Bounds along a uniform stretch of He₃⁴⁺ (equilateral triangle)

Two electrons move in the continuum around fixed nuclei: He(1), He(2) and He(3) form an equilateral triangle of side R. In atomic units Ĥ = h₁ + h₂ + 1/r₁₂ + 12/R, with h = −∇²/2 − 2/r_He(1) − 2/r_He(2) − 2/r_He(3), and the last term of Ĥ is the Coulomb energy among the centres. The point group is D3h, with He(1) at (0.58, 0, 0)R, He(2) at (−0.29, 0.50, 0)R and He(3) at (−0.29, −0.50, 0)R. Enclose the lowest singlet and triplet at R = 0.8, 1.25 and 2, and the two-electron levels between those sizes.

Bounds are rounded outwards (lower ones down, upper ones up), with a²L rounded down and the tangents' coefficients up. Gaps come from the printed numbers.

Certified lower bounds on the lowest few levels of h are:

R | 1a₁′ | 1e′ | 1a₂″ | 2a₁′
0.8 | −7.862 | −4.576 | −3.532 | −2.869
1.25 | −5.967 | −4.288 | −3.013 | −2.428
2 | −4.389 | −3.784 | −2.414 | −2.064

The electrons' repulsion is positive, so filling those levels gives a lower bound, called bare. Bazley's bound restores part of the repulsion, by the Cauchy–Schwarz inequality 1/r₁₂ ≥ (Q r₁₂ Q)⁻¹ on a set Q of orbital pairs. Correlated Gaussians give the upper bound. If that lies below Bazley's bound ρ on the next level of the same symmetry (or a later one, if several are treated together), their residual, weighted by the inverse kinetic energy, gives a third lower bound (Temple and Lehmann). The lowest singlet has no node and so is totally symmetric, while for other spins the lower bounds are taken over every symmetry and Gaussians are tried in the likeliest. The leading configurations' weights are uncertified. These first tables omit the Coulomb energy among the centres, and give in brackets the gap to the upper bound as a share of the trial function's mean electron repulsion W.

R | lowest singlet found | W | bare | Bazley | ρ | best enclosure
0.8 | ¹A₁′ (1a₁′)² 98% | 1.420 | −15.724 | −14.295 (5.3%) | −9.993 | [−14.22013570, −14.22013253] (0.00022%)
1.25 | ¹A₁′ (1a₁′)² 98% | 1.025 | −11.934 | −10.873 (4.2%) | −7.782 | [−10.82989136, −10.82988680] (0.00044%)
2 | ¹A₁′ (1a₁′)² 94%, (1e′)² 4% | 0.650 | −8.778 | −8.065 (2.6%) | −6.632 | [−8.0482249, −8.0482108] (0.0022%)

R | lowest triplet found | W | bare | Bazley | ρ | best enclosure
0.8 | ³E′ 1a₁′ 1e′ 99% | 0.928 | −12.438 | −11.498 (1.8%) | −9.399 | [−11.481578, −11.481469] (0.012%)
1.25 | ³E′ 1a₁′ 1e′ over 99% | 0.736 | −10.255 | −9.511 (1.8%) | −7.558 | [−9.49771428, −9.49770602] (0.0011%)
2 | ³E′ 1a₁′ 1e′ over 99% | 0.518 | −8.173 | −7.648 (1.1%) | −5.948 | [−7.64217729, −7.64217214] (0.00099%)

R | triplet − singlet with Bazley's bounds | with the best
0.8 | [2.72213253, 2.813531] | [2.73855453, 2.73866670]
1.25 | [1.31888680, 1.37529398] | [1.33217252, 1.33218534]
2 | [0.4002108, 0.42282786] | [0.40603351, 0.40605276]

Scaling lengths by R turns R²Ĥ into a kinetic energy plus R times a fixed potential, so for the total energy R²E is concave. At each size a, adding the centres' unrounded energy gives totals L ≤ E ≤ U. Chords of a²L bound R²E from below, and the trial function, of kinetic energy T, gives the tangent a²T + a(U − T)R from above. U is raised by 0.0001, which covers the rounding of T for R ≥ a/2.

a | singlet [L, U] | T | a²L | tangent | halfway to the next size
0.8 | [0.7798, 0.7800] | 5.9744 | 0.4990 | 3.8237 − 4.1555R | E(1.025) ∈ [−0.68, −0.43]
1.25 | [−1.2299, −1.2297] | 3.9736 | −1.9218 | 6.2088 − 6.5041R | E(1.625) ∈ [−1.92, −1.65]
2 | [−2.0483, −2.0481] | 3.1437 | −8.1932 | 12.5748 − 10.3836R | —

a | triplet [L, U] | T | a²L | tangent | halfway to the next size
0.8 | [3.5184, 3.5187] | 6.8978 | 2.2517 | 4.4146 − 2.7032R | E(1.025) ∈ [1.14, 1.53]
1.25 | [0.1022, 0.1024] | 5.2337 | 0.1596 | 8.1777 − 6.4141R | E(1.625) ∈ [−1.22, −0.85]
2 | [−1.6422, −1.6420] | 4.0902 | −6.5688 | 16.3608 − 11.4644R | —